Barta and Temple with polynomials for a Coulomb-plus-quadratic potential in a ball

(a) A particle in the unit ball, with ψ = 0 on the boundary, has H = −∇² + V with V = −2/r − 8r² (ħ²/2m = 1). E₀ is its lowest energy. Enclose E₀.
(b) As in (a), with V = −4/r − 8r².

Bounds are rounded outwards (lower ones down, upper ones up), the second level without V is rounded down, and energy variances are rounded up. Gaps and percentages come from the rounded numbers as printed.

(a) The ground state has no node, so work among radial states. Here ∇²ψ = ψ″ + 2ψ′/r, with weight r².

If ψ > 0 inside, Barta's inequality gives E₀ ≥ inf U, where U = Hψ/ψ.

For ψ = (1 − r)(1 − r/8) = 1 − 9r/8 + r²/8, Hψ = 1/(4r) + 3/2 − r/4 − 8r² + 9r³ − r⁴, and
  r(8 − r)(1 − r)(U − 9/5) = 2 − 12r/5 + 71r²/5 − 329r³/5 + 72r⁴ − 8r⁵ = (r − 3/5)²[r²(312/5 − 8r) + 299r/25 + 636/125] + (r − 3/10)² + 979/12500 ≥ 0
so E₀ ≥ 9/5 = 1.8.

For ψ = (1 − r)(1 − r²/6) = 1 − r − r²/6 + r³/6, Hψ = 3 − 5r/3 − 25r²/3 + 8r³ + 4r⁴/3 − 4r⁵/3, and
  (1 − r)(6 − r²)(U − 2) = 6 + 2r − 48r² + 46r³ + 8r⁴ − 8r⁵ = (r − 2/3)²[8r²(1 − r) + r(46 − 32r/3) + 501/38] + (1369/1026)(r − 12/37)² ≥ 0
so E₀ ≥ 2.

Without V the second level of this sector is 4π² > 39. As for hydrogen, −(1/5)∇² − 2/r ≥ −1²/(1/5) = −5, which leaves 4/5 of the kinetic energy. As
  V + 2/r + 8 = 8 − 8r² = 8(1 − r²) ≥ 0
H's second level is E₁ ≥ 156/5 − 5 − 8 > 18 = ρ. If E₁ ≥ ρ, then (H − E₀)(H − ρ) ≥ 0, so a state of mean energy η < ρ and variance σ² gives Temple's bounds η − σ²/(ρ − η) ≤ E₀ ≤ η.

For ψ = 1 − 3r/4 − 3r²/4 + r³/2, (H − 3)ψ = −1/(2r) + 3 − 9r/4 − 27r²/4 + 9r³/2 + 6r⁴ − 4r⁵. Averaging over the normalized measure, ⟨rⁿ⟩ = 3/(n + 3). Then
  ‖ψ‖² = ⟨1 − 3r/2 − 15r²/16 + 17r³/8 − 3r⁴/16 − 3r⁵/4 + r⁶/4⟩ = 1 − 9/8 − 9/16 + 17/16 − 9/112 − 9/32 + 1/12 = 65/672
  (ψ, (H − 3)ψ) = ⟨−1/(2r) + 27/8 − 33r/8 − 121r²/16 + 51r³/4 + 105r⁴/16 − 61r⁵/4 + 3r⁶/4 + 6r⁷ − 2r⁸⟩ = −3/4 + 27/8 − 99/32 − 363/80 + 51/8 + 45/16 − 183/32 + 1/4 + 9/5 − 6/11 = −29/880
  ‖(H − 3)ψ‖² = ⟨1/(4r²) − 3/r + 45/4 − 27r/4 − 639r²/16 + 411r³/8 + 1045r⁴/16 − 447r⁵/4 − 171r⁶/4 + 108r⁷ − 48r⁹ + 16r¹⁰⟩ = 3/4 − 9/2 + 45/4 − 81/16 − 1917/80 + 411/16 + 3135/112 − 1341/32 − 57/4 + 162/5 − 12 + 48/13 = 261/2912
so η = 3 + (−29/880)/(65/672) = 9507/3575 and σ² = (261/2912)/(65/672) − (1218/3575)² < 0.811. Thus E₀ ≥ 9507/3575 − 0.811/(18 − 9507/3575) > 2.606.

So 2.606 ≤ E₀ ≤ 2.660, a gap of 0.54% of the kinetic energy (9.96). Numerically (uncertified) E₀ ≈ 2.6497. On the same scale the lower bounds 1.800, 2.000 and 2.606 miss it by 8.5%, 6.5% and 0.44%, and the upper by 0.10%.

(b) For ψ = (1 − r)(1 − r + r²/2) = 1 − 2r + 3r²/2 − r³/2, Hψ = −1 − 6r² + 16r³ − 12r⁴ + 4r⁵, and
  (1 − r)(2 − 2r + r²)(U + 21/5) = 32/5 − 84r/5 + 3r²/5 + 139r³/5 − 24r⁴ + 8r⁵ = (r − 2/3)²[8r(r − 5/6)² + 824/75 + 41r/45] + (2809/675)(r − 32/53)² ≥ 0
so E₀ ≥ −21/5 = −4.2.

As for hydrogen, −(1/3)∇² − 4/r ≥ −2²/(1/3) = −12, which leaves 2/3 of the kinetic energy. As
  V + 4/r + 8 = 8 − 8r² = 8(1 − r²) ≥ 0
H's second level is E₁ ≥ 26 − 12 − 8 = 6 = ρ.

For ψ = 1 − 7r/4 + r² − r³/4, (H + 3)ψ = −1/(2r) + 4 − 25r/4 − 4r² + 53r³/4 − 8r⁴ + 2r⁵. Averaging over the normalized measure, ⟨rⁿ⟩ = 3/(n + 3). Then
  ‖ψ‖² = ⟨1 − 7r/2 + 81r²/16 − 4r³ + 15r⁴/8 − r⁵/2 + r⁶/16⟩ = 1 − 21/8 + 243/80 − 2 + 45/56 − 3/16 + 1/48 = 83/1680
  (ψ, (H + 3)ψ) = ⟨−1/(2r) + 39/8 − 55r/4 + 177r²/16 + 13r³ − 269r⁴/8 + 121r⁵/4 − 237r⁶/16 + 4r⁷ − r⁸/2⟩ = −3/4 + 39/8 − 165/16 + 531/80 + 13/2 − 807/56 + 363/32 − 79/16 + 6/5 − 3/22 = 113/12320
  ‖(H + 3)ψ‖² = ⟨1/(4r²) − 4/r + 89/4 − 46r − 99r²/16 + 164r³ − 1725r⁴/8 + 10r⁵ + 3433r⁶/16 − 228r⁷ + 117r⁸ − 32r⁹ + 4r¹⁰⟩ = 3/4 − 6 + 89/4 − 69/2 − 297/80 + 82 − 5175/56 + 15/4 + 3433/48 − 342/5 + 351/11 − 8 + 12/13 = 1198/15015
so η = −3 + (113/12320)/(83/1680) = −5139/1826 and σ² = (1198/15015)/(83/1680) − (339/1826)² < 1.59. Thus E₀ ≥ −5139/1826 − 1.59/(6 + 5139/1826) > −2.995.

So −2.995 ≤ E₀ ≤ −2.814, a gap of 1.7% of the kinetic energy (10.8). Numerically (uncertified) E₀ ≈ −2.8194. On the same scale the lower bounds −4.200 and −2.995 miss it by 13% and 1.6%, and the upper by 0.050%.